Cluster expansion of a lattice gas on the rhombohedral lattice of chains: how to share the energy among clusters

The infinite rhombohedral lattice of chains consists of the integer points (x, y, z) with x − y ≡ z mod 3, with metric R² = 10x² + 10xy + 10y² + z². Each site has an occupation n = 0 or 1, and H = Σ V nᵢnⱼ + Σ W nᵢnⱼnₖ − Σ μ nᵢ, counting each pair once, with couplings labelled by symmetry class. W₁ acts on every image of the triangle (0,0,0), (1,0,1), (0,0,3) (6 per site). W₂ acts on every image of the triangle (0,0,0), (1,0,1), (0,1,2) (6 per site).

class | R² | example | pairs per site
1 | 9 | (0,0,0) to (0,0,3) | 1
2 | 11 | (0,0,0) to (1,0,1) | 3
3 | 14 | (0,0,0) to (0,1,2) | 3

Bound the ground-state energy per site, E₀, for (V₁, V₂, V₃, W₁, W₂, μ) = (6, 3, −2, 3, −2, 10), (3, 3, 2, 1, −1, 7) and (5, 1, 3, 2, 1, 57).

With spatial averages θ = ⟨n⟩, P = ⟨nᵢnⱼ⟩ and T = ⟨nᵢnⱼnₖ⟩, the energy per site is E = V₁P₁ + 3V₂P₂ + 3V₃P₃ + 6W₁T₁ + 6W₂T₂ − μθ. If a cluster's energy ε averages to E over its symmetry images, then E₀ ≥ min ε. Equal shares divide each coefficient by the number of such terms in the cluster. Optimized shares, from a linear program, move weight between terms that are congruent under the lattice's symmetries. Consistent marginals also allow differences of congruent products that are not in H, which average to zero too. Every bound is checked exactly on all states. The clusters need not be nested, and a site's letter also stands for its value.

sites | cluster | terms in θ, P₁, P₂, P₃, T₁, T₂ | states up to symmetry
4 | a (0,0,0), b (1,0,1), c (0,1,2), d (0,0,3) | 4, 1, 3, 2, 2, 2 | 10
8 | a (0,1,−1), b (0,0,0), c (1,1,0), d (−1,2,0), e (1,0,1), f (−1,1,1), g (0,2,1), k (0,1,2) | 8, 1, 12, 6, 6, 12 | 46
9 | a (1,0,−2), b (2,−1,0), c (0,0,0), d (1,1,0), e (1,0,1), f (1,−1,2), g (2,0,2), k (0,1,2), l (1,0,4) | 9, 2, 6, 12, 6, 6 | 92
10 | a (1,0,−2), b (0,1,−1), c (0,0,0), d (1,1,0), e (1,0,1), f (0,1,2), g (0,0,3), k (1,1,3), l (1,0,4), m (0,1,5) | 10, 6, 11, 10, 16, 12 | 336
13 | a (1,−1,−1), b (2,0,−1), c (0,1,−1), d (2,−1,0), e (0,0,0), f (1,1,0), g (1,0,1), k (1,−1,2), l (2,0,2), m (0,1,2), o (2,−1,3), p (0,0,3), r (1,1,3) | 13, 6, 18, 12, 18, 18 | 860

The 4-site cluster can be checked by hand. The table below lists its states up to symmetry, with their sums of the terms in θ, P₁, P₂, P₃, T₁, T₂, and their energies.
For (6, 3, −2, 3, −2, 10), equal shares for (θ, P₁, P₂, P₃, T₁, T₂) are (−5/2, 6, 3, −3, 9, −6), which gives ε₁ ≥ −21/2. Adding −(5/2)(a + d) + (5/2)(b + c), which averages to 0, gives ε₁′ ≥ −8.
For (3, 3, 2, 1, −1, 7), equal shares are (−7/4, 3, 3, 3, 3, −3), which gives ε₂ ≥ −7/4.
For (5, 1, 3, 2, 1, 57), equal shares are (−57/4, 5, 1, 9/2, 6, 3), which gives ε₃ ≥ −133/4. Adding −(25/8)(a + d) + (25/8)(b + c) − (3/8)(ab + cd) + (3/4)bc, which averages to 0, gives ε₃′ ≥ −119/4.

abcd | sums of its terms | 2ε₁ | ε₁′ | 4ε₂ | 4ε₃ | 8ε₃′
0000 | 0, 0, 0, 0, 0, 0 | 0 | 0 | 0 | 0 | 0
0001 | 1, 0, 0, 0, 0, 0 | −5 | −5 | −7 | −57 | −139
0010 | 1, 0, 0, 0, 0, 0 | −5 | 0 | −7 | −57 | −89
0011 | 2, 0, 1, 0, 0, 0 | −4 | −2 | −2 | −110 | −223
0101 | 2, 0, 0, 1, 0, 0 | −16 | −8 | −2 | −96 | −192
0110 | 2, 0, 1, 0, 0, 0 | −4 | 3 | −2 | −110 | −164
0111 | 3, 0, 2, 1, 0, 1 | −21 | −8 | 3 | −133 | −238
1001 | 2, 1, 0, 0, 0, 0 | 2 | −4 | −2 | −94 | −238
1011 | 3, 1, 1, 1, 1, 0 | 15 | 5 | 27 | −105 | −238
1111 | 4, 1, 3, 2, 2, 2 | 10 | 5 | 44 | −88 | −176

For (6, 3, −2, 3, −2, 10), take particles only where z ≡ 0 mod 2 (2-site cell, space group R-3m). Its moments (θ, P₁, P₂, P₃, T₁, T₂) are (1/2, 0, 0, 1/2, 0, 0), so E₀ ≤ −8. The table gives a lowest state of each cluster under equal shares, and its lower bounds. Gaps, in brackets, are relative to the ordering energy (a uniformly random configuration’s energy minus this one’s), −2 + 8 = 6. Consistent marginals gain nothing over optimized shares on these clusters. An entry “same” repeats the bound to its left.

sites | lowest state | equal | optimized
4 | 0111 | −21/2 (42%) | −8
8 | 01111111 | −11 (50%) | −8
9 | 111101111 | −134/9 (115%) | −8
10 | 0100101101 | −8 | same
13 | 0001111111000 | −122/13 (23%) | −8

So E₀ = −8. On 4 sites equal shares pick 0111, which, averaged over the cluster's symmetries, gives ⟨b⟩ = 1 but ⟨a⟩ = 1/2, although these are congruent.

For (3, 3, 2, 1, −1, 7), take particles only where z ≡ 0 mod 4 (4-site cell, space group R-3m). Its moments are (1/4, 0, 0, 0, 0, 0), so E₀ ≤ −7/4. Gaps, in brackets, are relative to the ordering energy, 1 + 7/4 = 11/4. Consistent marginals gain nothing over optimized shares on these clusters.

sites | lowest state | equal | optimized
4 | 0001 | −7/4 | same
8 | 00001110 | −21/8 (32%) | −7/4
9 | 011100001 | −28/9 (49%) | −7/3 (21%)
10 | 0011000001 | −21/10 (13%) | −7/4
13 | 1110000000111 | −42/13 (54%) | −7/4

So E₀ = −7/4. On 8 sites equal shares pick 00001110, which gives ⟨b⟩ = 1/2 but ⟨a⟩ = 0.

For (5, 1, 3, 2, 1, 57), take vacancies only where z ≡ 0 mod 4 (4-site cell, space group R-3m). Its moments are (3/4, 1/2, 1/2, 1/2, 1/4, 1/4), so E₀ ≤ −119/4. Gaps, in brackets, are relative to the ordering energy, −22 + 119/4 = 31/4. Consistent marginals gain nothing over optimized shares on these clusters.

sites | lowest state | equal | optimized
4 | 0111 | −133/4 (45%) | −119/4
8 | 01111110 | −165/4 (148%) | −119/4
9 | 111101111 | −125/3 (154%) | −97/3 (33%)
10 | 1111001111 | −1211/33 (90%) | −119/4
13 | 1110000111111 | −935/26 (80%) | −119/4

So E₀ = −119/4.

The linear programs for the two largest clusters took 0.2 s on 10 sites and 0.3 s on 13 sites.